A waveguide of width 5 with two bulges

x | 0 | 3 | 4 | 6 | 12 | 15 | 17 | 18 | 21 | 23
ceiling | 5 | 8 | 10 | 8 | 8 | 9 | 7 | 8 | 4 | 2
floor | 0 | 1 | 0 | −1 | −2 | −1 | −2 | −1 | −2 | −3

Two hard walls run straight between these heights, and level beyond them. Bound the eigenvalues λₙ of −∇² below the continuum.

Bounds are rounded outwards (lower ones down, upper ones up), and all levels with the potential V are rounded down. Gaps and percentages come from the printed numbers.

The continuum's edge is π²/25 = 0.3947842. A cross-section of width w costs at least V = π²/w², so the lowest level of −f″ + Vf is a lower bound. Trial states f(x) times the local transverse ground state instead see W = V + (π²(a² + ab + b²)/3 + (a − b)²/4)/w², where a and b are the floor's and ceiling's slopes. So every level of −f″ + Wf is an upper bound (Born–Huang).

x | w | a, b | Ww²
0 to 3 | 5 to 7 | 1/3, 1 | 40π²/27 + 1/9 = 14.73
3 to 4 | 7 to 10 | −1, 2 | 2π² + 9/4 = 21.99
4 to 6 | 10 to 9 | −1/2, −1 | 19π²/12 + 1/16 = 15.69
6 to 12 | 9 to 10 | −1/6, 0 | 109π²/108 + 1/144 = 9.968
12 to 15 | 10 | 1/3, 1/3 | 10π²/9 = 10.97
15 to 17 | 10 to 9 | −1/2, −1 | 19π²/12 + 1/16 = 15.69
17 to 18 | 9 | 1, 1 | 2π² = 19.74
18 to 21 | 9 to 6 | −1/3, −4/3 | 16π²/9 + 1/4 = 17.80
21 to 23 | 6 to 5 | −1/2, −1 | 19π²/12 + 1/16 = 15.69

At the energy edge − κ², the solution that decays on the left starts with f′/f = κ. By Sturm, a level lies lower exactly if f has a node or ends with f′/f < −κ. In unit steps, integrate with each step's least V at κ = 0.53, and with its largest W at κ = 0.49. The integration carries unrounded values.

to x | w there | least V | f′/f | largest W | f′/f
1 | 17/3 | 0.307 | 0.475 | 0.589 | 0.609
2 | 19/3 | 0.246 | 0.414 | 0.459 | 0.570
3 | 7 | 0.201 | 0.356 | 0.367 | 0.502
4 | 10 | 0.099 | 0.251 | 0.449 | 0.528
5 | 19/2 | 0.099 | 0.188 | 0.174 | 0.359
6 | 9 | 0.109 | 0.154 | 0.194 | 0.293
7 | 55/6 | 0.117 | 0.137 | 0.123 | 0.202
8 | 28/3 | 0.113 | 0.120 | 0.119 | 0.137
9 | 19/2 | 0.109 | 0.103 | 0.114 | 0.085
10 | 29/3 | 0.106 | 0.086 | 0.110 | 0.037
11 | 59/6 | 0.102 | 0.068 | 0.107 | −0.012
12 | 10 | 0.099 | 0.049 | 0.103 | −0.065
13 | 10 | 0.099 | 0.033 | 0.110 | −0.119
14 | 10 | 0.099 | 0.017 | 0.110 | −0.187
15 | 10 | 0.099 | 0.001 | 0.110 | −0.287
16 | 19/2 | 0.099 | −0.014 | 0.174 | −0.375
17 | 9 | 0.109 | −0.019 | 0.194 | −0.534
18 | 9 | 0.122 | −0.011 | 0.244 | −0.930
19 | 8 | 0.122 | −0.003 | 0.278 | −7.6
20 | 7 | 0.154 | 0.037 | 0.363 | node
21 | 6 | 0.201 | 0.118 | 0.494 | –
22 | 11/2 | 0.274 | 0.243 | 0.519 | –
23 | 5 | 0.326 | 0.360 | 0.628 | –

The first ends above −0.53 with no node, so no level is below 0.1138. The second has a node, so λ₁ ≤ 0.1547. These and finer steps give these levels, where with V only the first is a bound:

step | levels with V | with W
1 | 0.1251, 0.1868, 0.2730, 0.3693 | 0.1525, 0.2650, 0.393944
1/4 | 0.1276, 0.1934, 0.2828, 0.3786 | 0.1497, 0.2559, 0.3762
1/32 | 0.1284, 0.1954, 0.2860, 0.3813 | 0.1489, 0.2534, 0.3712

Cutting off a lead 1.5 widths down with a Robin wall of coefficient κ leaves a tail that costs at least its threshold minus κ². So λₙ is at least the smaller of that and the cut region's n-th level, which finite elements bound by Lehmann–Goerisch. The same functions, with tails that decay at the rate κ, give upper bounds. Binding is the edge minus the upper bound.

n | κ | lower | upper | binding/edge | gap/binding
1 | 0.5077 | 0.136933 | 0.136934 | 65.3% | 0.00039%
2 | 0.4185 | 0.219548 | 0.219550 | 44.4% | 0.0011%
3 | 0.2651 | 0.324482 | 0.324485 | 17.8% | 0.0043%

Neumann cuts at x = 0 and 23 leave level 4 at or above 0.4119, so exactly three levels lie below the edge. Of the binding energies of the first three, in steps of 1/32, V gives 103%, 114% and 155%, and W gives 95%, 81% and 34%. The stepped V also has one spurious level.